Barta's bound for the XXZ model on a 13-site fragment of the square lattice

For 13 spins 1/2, H = Σ (SᵢˣSⱼˣ + SᵢʸSⱼʸ + 2 SᵢᶻSⱼᶻ) over 16 bonds: 1–2, 2–3, 3–4, 3–8, 4–5, 4–9, 5–6, 5–10, 6–7, 8–9, 8–11, 9–10, 9–12, 10–13, 11–12, 12–13. Bound the lowest energy E with total Sᶻ = 1/2, and the step from E to the lowest energy with Sᶻ = 3/2.

Bounds are rounded outwards (lower ones down, upper ones up) unless marked “about”, and the stars' minima are rounded down. Errors and the step's range come from the printed bounds.

Rotating the sublattice {2,4,6,8,10,12} by π about z (Marshall) makes every exchange element −1/2, so E ≥ min Hψ/ψ for any ψ > 0 on the 1716 configurations with 6 spins down. If a counts antiparallel bonds, ψ = 1 has Hψ/ψ = 8 − 1.5a. As a is at most 16 and averages 16×2×6×7/(13×12) = 112/13, −16 ≤ E ≤ −4.923.

Take ψ = tᵃ with t = 1.48. Exchanging an antiparallel bond's spins adds −½t^(the change in a) to the diagonal energy. The worst configuration at each a:
a | configurations | down spins of the worst | Hψ/ψ
16 | 1 | {2,4,6,8,10,12} | −8 − ½(2t⁻¹ + 6t⁻³ + 4t⁻⁴ + 4t⁻⁵) ≥ −10.300
15 | 4 | {1,4,6,8,10,12} | −7 − ½(t + t⁻¹ + 2t⁻² + 5t⁻³ + 2t⁻⁴ + 4t⁻⁵) ≥ −9.796
14 | 7 | {1,4,7,8,10,12} | −6 − ½(2t + 4t⁻² + 4t⁻³ + 4t⁻⁵) ≥ −9.292
13 | 24 | {2,4,6,10,11,12} | −5 − ½(t³ + 5t⁻¹ + t⁻² + 4t⁻³ + 2t⁻⁴) ≥ −9.364
12 | 75 | {2,3,6,8,10,12} | −4 − ½(t⁴ + t + 4t⁻¹ + t⁻² + 5t⁻³) ≥ −9.490
11 | 152 | {2,6,8,9,10,12} | −3 − ½(t⁵ + 2 + 8t⁻¹) ≥ −10.254
10 | 254 | {1,6,8,9,10,12} | −2 − ½(t⁵ + t² + t + 1 + 6t⁻¹) ≥ −9.913
9 | 369 | {1,7,8,9,10,12} | −1 − ½(t⁵ + 2t² + 2t + 4t⁻¹) ≥ −9.573
8 | 363 | {2,3,6,8,11,13} | −½(t⁵ + t⁴ + 4t + 2t⁻¹) ≥ −9.586
7 | 247 | {3,4,7,8,9,12} | 1 − ½(t⁵ + t⁴ + t³ + 3t + t⁻¹) ≥ −9.129
6 | 151 | {3,4,5,6,8,11} | 2 − ½(t⁴ + 4t³ + t) ≥ −7.623
5 | 51 | {3,4,5,8,9,10} | 3 − ½(t⁵ + 4t³) ≥ −7.034
4 | 17 | {3,4,8,9,11,12} | 4 − ½(t⁵ + t⁴ + 2t³) ≥ −5.192
3 | 1 | {8…13} | 5 − ½(t⁵ + 2t⁴) ≥ −3.349
So E ≥ −10.300. Raising t worsens the row a = 11, and lowering it a = 16. Numerically, those values of a hold 4.3% and 54% of the true state's weight.

For comparison, a star of d bonds with Sᶻ = m has its lowest level at −Δ/4 − ½√((d+1)²/4 + (Δ² − 1)m²) if |m| ≤ (d − 1)/2, where Δ = 2 is the zz coupling. Its polarized states, at Δd/4, lie higher. H is the sum of the stars of 2 and 3 bonds around {2,4,6,8,10,12}, with the minima −0.5 − ½√(1.5² + 3×0.5²) and −0.5 − ½√(2² + 3×1²), so E ≥ −2×1.367 − 4×1.823 = −10.026.

The eigenvector certifies −9.36537 ≤ E ≤ −9.36536. Barta's and Rayleigh's bounds, each optimized, with parameters counted after symmetry and errors relative to that upper end:
  tᵃ (1 parameter): −10.286 (9.8%) and −8.648 (7.7%)
  a factor per bond and site (16 parameters, 0.2 s): −9.674 (3.3%) and −9.207 (1.7%)
  + pairs at distance 2 (28 parameters, 0.3 s): −9.544 (1.9%) and −9.323 (0.45%)
  + all pairs (42 parameters, 0.5 s): −9.486 (1.3%) and −9.336 (0.31%)
Rayleigh's best t is about 2.020, and at its unrounded value Barta's bound is about −31.5.

With 5 spins down, such functions give [−7.8, −7.362]. So by them alone the step lies between −7.8 + 9.336 = 1.536 and −7.362 + 9.486 = 2.124. That sector's eigenvector certifies [−7.43724, −7.43723], and the two eigenvectors narrow the difference to [1.92812, 1.92814].